Ground-state bootstrap of a tetrahedron of quartic oscillators

On the whole of ℝ⁴, with ħ = 1, H = ½(p_x² + p_y² + p_z² + p_w²) + V and
  V = 0.5(x² + y² + z² + w²) + (x⁴ + y⁴ + z⁴ + w⁴) + 3(x²w² + x²y² + x²z² + y²w² + y²z² + z²w²) − 0.5x².
Bound the ground energy E₀ on both sides.

Bounds, including derived ones, are rounded outwards (lower ones down, upper ones up). Widths and growth factors come from the printed numbers, and keep two significant digits.

Expanded, V = x⁴ + 3x²y² + 3x²z² + 3x²w² + y⁴ + 3y²z² + 3y²w² + z⁴ + 3z²w² + w⁴ + 0.5y² + 0.5z² + 0.5w². The ground state is invariant under w → −w, z → −z, y → −y, x → −x, (z, w) → (w, z) and (y, z) → (z, y). The partial derivatives of V are
  V_x = 4x³ + 6xy² + 6xz² + 6xw²
  V_y = 6x²y + 4y³ + 6yz² + 6yw² + y
  V_z = 6x²z + 6y²z + 4z³ + 6zw² + z
  V_w = 6x²w + 6y²w + 6z²w + 4w³ + w
Stationarity, ⟨[H, O]⟩ = 0, gives
  O = xp_x: ⟨p_x²⟩ = 4⟨x⁴⟩ + 6⟨x²y²⟩ + 6⟨x²z²⟩ + 6⟨x²w²⟩
  O = yp_y: ⟨p_y²⟩ = 6⟨x²y²⟩ + 4⟨y⁴⟩ + 6⟨y²z²⟩ + 6⟨y²w²⟩ + ⟨y²⟩
So E₀ = ⟨ε⟩, with ε = 3x⁴ + 9x²y² + 9x²z² + 9x²w² + 3y⁴ + 9y²z² + 9y²w² + 3z⁴ + 9z²w² + 3w⁴ + y² + z² + w².

Every state has ⟨O†O⟩ ≥ 0, and the ground state also has ⟨O†[H, O]⟩ ≥ 0, as O cannot lower its energy. For O = ∂_x + W, with a polynomial W, these are ⟨P⟩ ≥ 0 and ⟨N⟩ ≥ 0, where
  P = xV_x + W² − W_x, N = ½V_xx − 2WV_x + 0.5|∇W|², and likewise in the other variables.

From below:
  O = ∂_x + 1.9x: P₁ = 4x⁴ + 6x²y² + 6x²z² + 6x²w² + 3.61x² − 1.9
  O = ∂_y + 2.2y: P₂ = 6x²y² + 4y⁴ + 6y²z² + 6y²w² + 5.84y² − 2.2
  O = ∂_z + 2.2z: P₃ = 6x²z² + 6y²z² + 4z⁴ + 6z²w² + 5.84z² − 2.2
  O = ∂_w + 2.2w: P₄ = 6x²w² + 6y²w² + 6z²w² + 4w⁴ + 5.84w² − 2.2
  ε − 0.5P₁ − 0.5P₂ − 0.5P₃ − 0.5P₄ = x⁴ + 3x²y² + 3x²z² + 3x²w² + y⁴ + 3y²z² + 3y²w² + z⁴ + 3z²w² + w⁴ − 1.805x² − 1.92y² − 1.92z² − 1.92w² + 4.25
This equals 3.3 + 1.13x²y² + 1.13x²z² + 1.01y²z² + 1.13x²w² + 1.01y²w² + 1.01z²w² + vᵀGv, where the positive pivots of G's Gaussian elimination show that it is a sum of squares:
  v = (w², z², y², x², 1), G = [1, 0.995, 0.995, 0.935, −0.96; 0.995, 1, 0.995, 0.935, −0.96; 0.995, 0.995, 1, 0.935, −0.96; 0.935, 0.935, 0.935, 1, −0.9025; −0.96, −0.96, −0.96, −0.9025, 0.95], pivots ≈ 1.0, 0.010, 0.0075, 0.12, 0.025
Hence E₀ ≥ 3.3.

From above:
  O = ∂_x + 3x: N₅ = −24x⁴ − 36x²y² − 36x²z² − 36x²w² + 6x² + 3y² + 3z² + 3w² + 4.5
  O = ∂_y + 3.1y: N₆ = −37.2x²y² − 24.8y⁴ − 37.2y²z² − 37.2y²w² + 3x² − 0.2y² + 3z² + 3w² + 5.305
  O = ∂_z + 3.1z: N₇ = −37.2x²z² − 37.2y²z² − 24.8z⁴ − 37.2z²w² + 3x² + 3y² − 0.2z² + 3w² + 5.305
  O = ∂_w + 3.1w: N₈ = −37.2x²w² − 37.2y²w² − 37.2z²w² − 24.8w⁴ + 3x² + 3y² + 3z² − 0.2w² + 5.305
  −ε − 0.17N₅ − 0.16N₆ − 0.16N₇ − 0.16N₈ = 1.08x⁴ + 3.072x²y² + 3.072x²z² + 3.072x²w² + 0.968y⁴ + 2.904y²z² + 2.904y²w² + 0.968z⁴ + 2.904z²w² + 0.968w⁴ − 2.46x² − 2.438y² − 2.438z² − 2.438w² − 3.3114
This equals −4.88 + 1.1x²y² + 1.1x²z² + 0.98y²z² + 1.1x²w² + 0.98y²w² + 0.98z²w² + vᵀGv:
  v = (w², z², y², x², 1), G = [0.968, 0.962, 0.962, 0.986, −1.219; 0.962, 0.968, 0.962, 0.986, −1.219; 0.962, 0.962, 0.968, 0.986, −1.219; 0.986, 0.986, 0.986, 1.08, −1.23; −1.219, −1.219, −1.219, −1.23, 1.5686], pivots ≈ 0.97, 0.012, 0.0090, 0.071, 0.023
Hence E₀ ≤ 4.88.

Give weight 1 to x, y, z and w and weight 2 to each momentum. Both conditions, for all O up to a total weight, and stationarity, for products of two such O, form a semidefinite program in the moments. Its least and greatest ⟨H⟩ bound E₀, and its duals are checked exactly. The width between the bounds is relative to the zero-point energy, E₀ − min V ≈ 3.96.

constraints | free moments | lower | upper | width | seconds
⟨V⟩ with position moments only | 6 | −0.0001 | none | — | 0.03
weight 2, without ⟨O†[H, O]⟩ ≥ 0 | 6 | 3.35 | none | — | 0.08
weight 2 (19 operators) | 6 | 3.35 | 4.81 | 0.37 | 0.07
weight 3 (55 operators) | 15 | 3.9575 | 4.016 | 0.015 | 0.3
weight 4 (140 operators) | 31 | 3.960814 | 3.96138 | 1.4×10⁻⁴ | 1
weight 5 (316 operators) | 61 | 3.96082973 | 3.96083008 | 8.8×10⁻⁸ | 3

Trial states give E₀ ≤ 3.984 (Hartree product) and E₀ ≤ 3.96082978 (15 oscillator states a variable). The bootstrap's upper bound passes the first at weight 4.

With constraints left out at weight 4, each bound's distance from the opposite end of the best interval, [3.96082973, 3.96082978], grows by the factor in brackets:

restriction | lower | upper
momenta appear in no product | 3.947 (×880) | 4.64 (×1200)
no O above weight 2 mixes variables | 3.69 (×17000) | 4.39 (×780)
no O above weight 2 mixes three variables | 3.960811 (×1.2) | 3.9619 (×1.9)
⟨O†O⟩ only without momenta | 3.32 (×41000) | 4.031 (×130)
⟨O†[H, O]⟩ ≥ 0 only to weight 3, stationarity kept | 3.9575 (×210) | 4.016 (×100)

The same constraints bound other means. The further columns are uncertified.

mean of | certified at weight 4 | a loose optimum at weight 2, without ⟨O†[H, O]⟩ ≥ 0 | Hartree product state
x² | [0.21055, 0.21082] | 0.26 | 0.21
y² | [0.19489, 0.19505] | 0.23 | 0.19
x²y² | [0.03843, 0.03853] | 0 within 10⁻⁴ | 0.040
z²w² | [0.03577, 0.03587] | 0 within 10⁻⁴ | 0.037
x⁴ | [0.12702, 0.12738] | 0.24 | 0.12
p_x² | [1.20105, 1.20164] | 0.97 | 1.21

The covariance of x² and y² is in [−0.00270, −0.00250], so they are anticorrelated. O = x − 0.05x³ − 0.07xy² − 0.07xz² − 0.07xw² has zero mean, ⟨O[H, O]⟩ ≤ 0.4326 and ⟨O²⟩ ≥ 0.1829, so E₁ − E₀ ≤ 2.366 (diagonalization gives 2.361). The variance of x is at least 0.21, so the dipole sum rule makes its polarizability at least 4 × 0.21² ≥ 0.176.